Slicing a valley into transverse oscillators

(a) A particle in two dimensions has H = −∇² + V with V = x⁴ − 3x² + (y − x/4)² (ħ²/2m = 1). E₀ is its lowest energy. Bound E₀ from below by solving for y at fixed x, and from above by a trial state.
(b) As in (a), with V = 3x⁴ − 3x² + (y − x/4)².
(c) As in (a), with V = 4x⁴ − 3x² + (y − x/4)².

Bounds are rounded outwards (lower ones down, upper ones up). Gaps and percentages come from the rounded numbers as printed.

(a) At fixed x the y oscillator has energy at least 1. So E₀ is at least the lowest level of a particle on the line, for which now V = x⁴ − 3x² + 1. Its ground state is even, so work on x > 0. For real W(x), integrating ‖ψ′ + Wψ‖² by parts gives H = A†A + U, with A = d/dx + W and U = V + W′ − W² (W(0) = 0 leaves no boundary term). As A†A ≥ 0, E₀ ≥ inf U, and a number lies under U if the difference can be written with no negative term.

With W = ax², U = (1 − a²)x⁴ − 3x² + 2ax + 1, and inf U is largest near a = 0.460. For W = x²/2,
  W′ = x and W² = x⁴/4
  U = 3x⁴/4 − 3x² + x + 1
  U + 2/3 = 3x⁴/4 − 3x² + x + 5/3 = x(x − 4/3)²(3x/4 + 2) + (x − 23/18)² + 11/324 ≥ 0
so E₀ ≥ −2/3 > −0.67.

With W = bx² + ax, U = (1 − b²)x⁴ − 2abx³ − (a² + 3)x² + 2bx + a + 1, and inf U is largest near a = −0.794 and b = 1.00. For W = x² − 3x/4,
  W′ = 2x − 3/4 and W² = x⁴ − 3x³/2 + 9x²/16
  U = 3x³/2 − 57x²/16 + 2x + 1/4
  U − 1/12 = 3x³/2 − 57x²/16 + 2x + 1/6 = (3/2)x(x − 5/4)² + (3/16)(x − 11/12)² + 7/768 ≥ 0
so E₀ ≥ 1/12 > 0.08.

Upper bound, in the plane. Under ψ², let x and y − κx/4 be independent Gaussians with variances α and β, and means 0. The Gaussian has ⟨H⟩ = 1/(4α) + 1/(4β) + κ²/(64β) + 3α² − 3α + β + α(1 − κ)²/16, and α = 1/2, β = 1/2 and κ = 1/2 give E₀ ≤ 1/2 + 1/2 + 1/128 − 3/4 + 1/2 + 1/128 = 49/64 < 0.77.

So 0.08 ≤ E₀ ≤ 0.77, a gap of 26% of the zero-point energy (2.68). Numerically (uncertified) E₀ ≈ 0.425. On the same scale the lower bounds −0.67 and 0.08 miss it by 41% and 13%, and the upper by 13%. The problem on the line has its level near 0.407, so slicing causes 5.2% of the best lower bound's miss.

(b) At fixed x the y oscillator has energy at least 1. So E₀ is at least the lowest level of a particle on the line, for which now V = 3x⁴ − 3x² + 1.

With W = ax², U = (3 − a²)x⁴ − 3x² + 2ax + 1, and inf U is largest near a = 1.62. For W = x²,
  W′ = 2x and W² = x⁴
  U = 2x⁴ − 3x² + 2x + 1
  U − 1 = 2x⁴ − 3x² + 2x = 2x²(x − 2/3)² + (8/3)x(x − 35/48)² + 503x/864 ≥ 0
so E₀ ≥ 1.

With W = bx² + ax, U = (3 − b²)x⁴ − 2abx³ − (a² + 3)x² + 2bx + a + 1, and inf U is largest near a = 0.384 and b = 1.03. For W = x² + 2x/5,
  W′ = 2x + 2/5 and W² = x⁴ + 4x³/5 + 4x²/25
  U = 2x⁴ − 4x³/5 − 79x²/25 + 2x + 7/5
  U − 34/25 = 2x⁴ − 4x³/5 − 79x²/25 + 2x + 1/25 = x(x − 7/8)²(2x + 27/10) + (27/800)(x − 1)² + x/3200 + 1/160 ≥ 0
so E₀ ≥ 34/25 = 1.36.

Upper bound, in the plane. The Gaussian has ⟨H⟩ = 1/(4α) + 1/(4β) + κ²/(64β) + 9α² − 3α + β + α(1 − κ)²/16, and α = 1/3, β = 1/2 and κ = 1/3 give E₀ ≤ 3/4 + 1/2 + 1/288 + 1/2 + 1/108 = 1523/864 < 1.77.

So 1.36 ≤ E₀ ≤ 1.77, a gap of 17% of the zero-point energy (2.41). Numerically (uncertified) E₀ ≈ 1.656. On the same scale the lower bounds 1.00 and 1.36 miss it by 27% and 12%, and the upper by 4.7%. The problem on the line has its level near 1.644, so slicing causes 4.1% of the best lower bound's miss.

(c) At fixed x the y oscillator has energy at least 1. So E₀ is at least the lowest level of a particle on the line, for which now V = 4x⁴ − 3x² + 1.

With W = ax, U = 4x⁴ − (a² + 3)x² + a + 1, and inf U is largest near a = 0.999. For W = x,
  W′ = 1 and W² = x²
  U = 4x⁴ − 4x² + 2
  U − 1 = 4x⁴ − 4x² + 1 = 4(x² − 1/2)² ≥ 0
so E₀ ≥ 1.

With W = bx² + ax, U = (4 − b²)x⁴ − 2abx³ − (a² + 3)x² + 2bx + a + 1, and inf U is largest near a = 0.639 and b = 1.07. For W = x² + 2x/3,
  W′ = 2x + 2/3 and W² = x⁴ + 4x³/3 + 4x²/9
  U = 3x⁴ − 4x³/3 − 31x²/9 + 2x + 5/3
  U − 8/5 = 3x⁴ − 4x³/3 − 31x²/9 + 2x + 1/15 = x(x − 4/5)²(3x + 52/15) + (41/225)(x − 3/5)² + 2/1875 ≥ 0
so E₀ ≥ 8/5 = 1.6.

Upper bound, in the plane. The Gaussian has ⟨H⟩ = 1/(4α) + 1/(4β) + κ²/(64β) + 12α² − 3α + β + α(1 − κ)²/16, and α = 1/4, β = 1/2 and κ = 1/2 give E₀ ≤ 1 + 1/2 + 1/128 + 1/2 + 1/256 = 515/256 < 2.02.

So 1.60 ≤ E₀ ≤ 2.02, a gap of 17% of the zero-point energy (2.48). Numerically (uncertified) E₀ ≈ 1.916. On the same scale the lower bounds 1.00 and 1.60 miss it by 37% and 13%, and the upper by 4.2%. The problem on the line has its level near 1.904, so slicing causes 3.8% of the best lower bound's miss.